Stability against breakup of charges (−1, +2, +2, −3) of masses (2, 1, 1, 1) in a plane

Four point charges move in a continuous plane, with H = Σ pᵢ²/2mᵢ + Σᵢ<ⱼ qᵢqⱼ/rᵢⱼ and ħ = 1. Particles 1 to 4 have charges −1, +2, +2, −3 and masses 2, 1, 1, 1. E is the bottom of the spectrum, at zero total momentum, with identical particles symmetric in space. Labels such as 12 name groups of particles. Is there a bound state, and by how much?

All bounds are rounded outwards (lower ones down, upper ones up). Percentages come from the printed numbers and, except the first trial function's, are rounded down.

By the HVZ theorem the continuum starts at the lowest breakup into two fragments. A trial energy proves binding only against lower bounds on those. A fragment with no attraction counts as 0, and a pair with attraction −g/r and ν = 1/mᵢ + 1/mⱼ has −2g²/ν. Triples are bounded below by a verified local energy (Barta) or by their pairs. Upper bounds come from Gaussians or from their own breakups. Rounded outwards:
12, 13: g = 2, ν = 1.5, energy [−5.334, −5.333]
24, 34: g = 6, ν = 2, energy −36
123: [−5.346, −5.333], not shown to be below its pair 12
124, 134: [−36.056, −36.000], not shown to be below its pair 24
234: [−49.163, −48.904], at least 35% below its pair 24

The breakups, up to symmetry, are:
fragments | their charges | energy
234 + 1 | +1, −1 | [−49.163, −48.904]
12 + 34 | +1, −1 | [−41.334, −41.333]
124 + 3 | −2, +2 | [−36.056, −36.000]
123 + 4 | +3, −3 | [−5.346, −5.333]
14 + 23 | −4, +4 | 0
The lowest is 234 + 1. If the lowest breakup has oppositely charged fragments, their 1/r tail binds them. Here every breakup is of that type. So the system is bound whatever a trial function gives.

A first trial function is exp(−Σ aᵢⱼrᵢⱼ²), with a₁₂ = a₁₃ = 0.81, a₂₄ = a₃₄ = 8.1 and the rest zero. Its kinetic energy is Σaν ≈ (2 × 0.81 × 1.5 + 2 × 8.1 × 2) ≈ 34.8. Each ⟨1/r⟩ is √(2π/Ω), where Ω is the pair's resistance in a network of conductances aᵢⱼ: Ω₁₂ = Ω₁₃ = 0.6734, Ω₁₄ = 0.6790, Ω₂₃ = 0.2245, Ω₂₄ = Ω₃₄ = 0.1178. The potential energy is −4 × 3.055 + 3 × 3.042 + 4 × 5.290 − 12 × 7.303 ≈ −69.6. The total, about −34.8, is 29% short of −49.163.

Sums of such Gaussians, symmetrized and with every aᵢⱼ locally optimized as a random search adds terms, under a growing cap on their widths, give in ball arithmetic the upper bounds U. Margins are relative, and rounded down.
Gaussians | U | margin below −49.163 | below −48.904 (no proof) | seconds
1 | −41.1 | −16.5% | −16.0% | 0.02
3 | −49.0 | −0.332% | 0.196% | 0.08
8 | −50.9 | 3.53% | 4.08% | 0.3
20 | −51.603 | 4.96% | 5.51% | 1
60 | −51.736 | 5.23% | 5.79% | 2.8
200 | −51.747 | 5.25% | 5.81% | 11

U first passes −49.163 with eight Gaussians. The system is bound, by at least 2.58. A separate splitting of H into triples gives E ≥ −55.30, so the binding energy is at most 6.40.

In the last trial state (⟨1/r⟩ is rounded so as to raise the energy, and ⟨r⟩ is uncertified):
pairs | qᵢqⱼ | ⟨1/r⟩ | ⟨r⟩ | ⟨r⟩ of the pair alone
12, 13 | −2 | 4.1938 | 0.444 | 0.375
14 | +3 | 3.4193 | 0.461 | –
23 | +4 | 5.0278 | 0.315 | –
24, 34 | −6 | 9.7572 | 0.220 | 0.167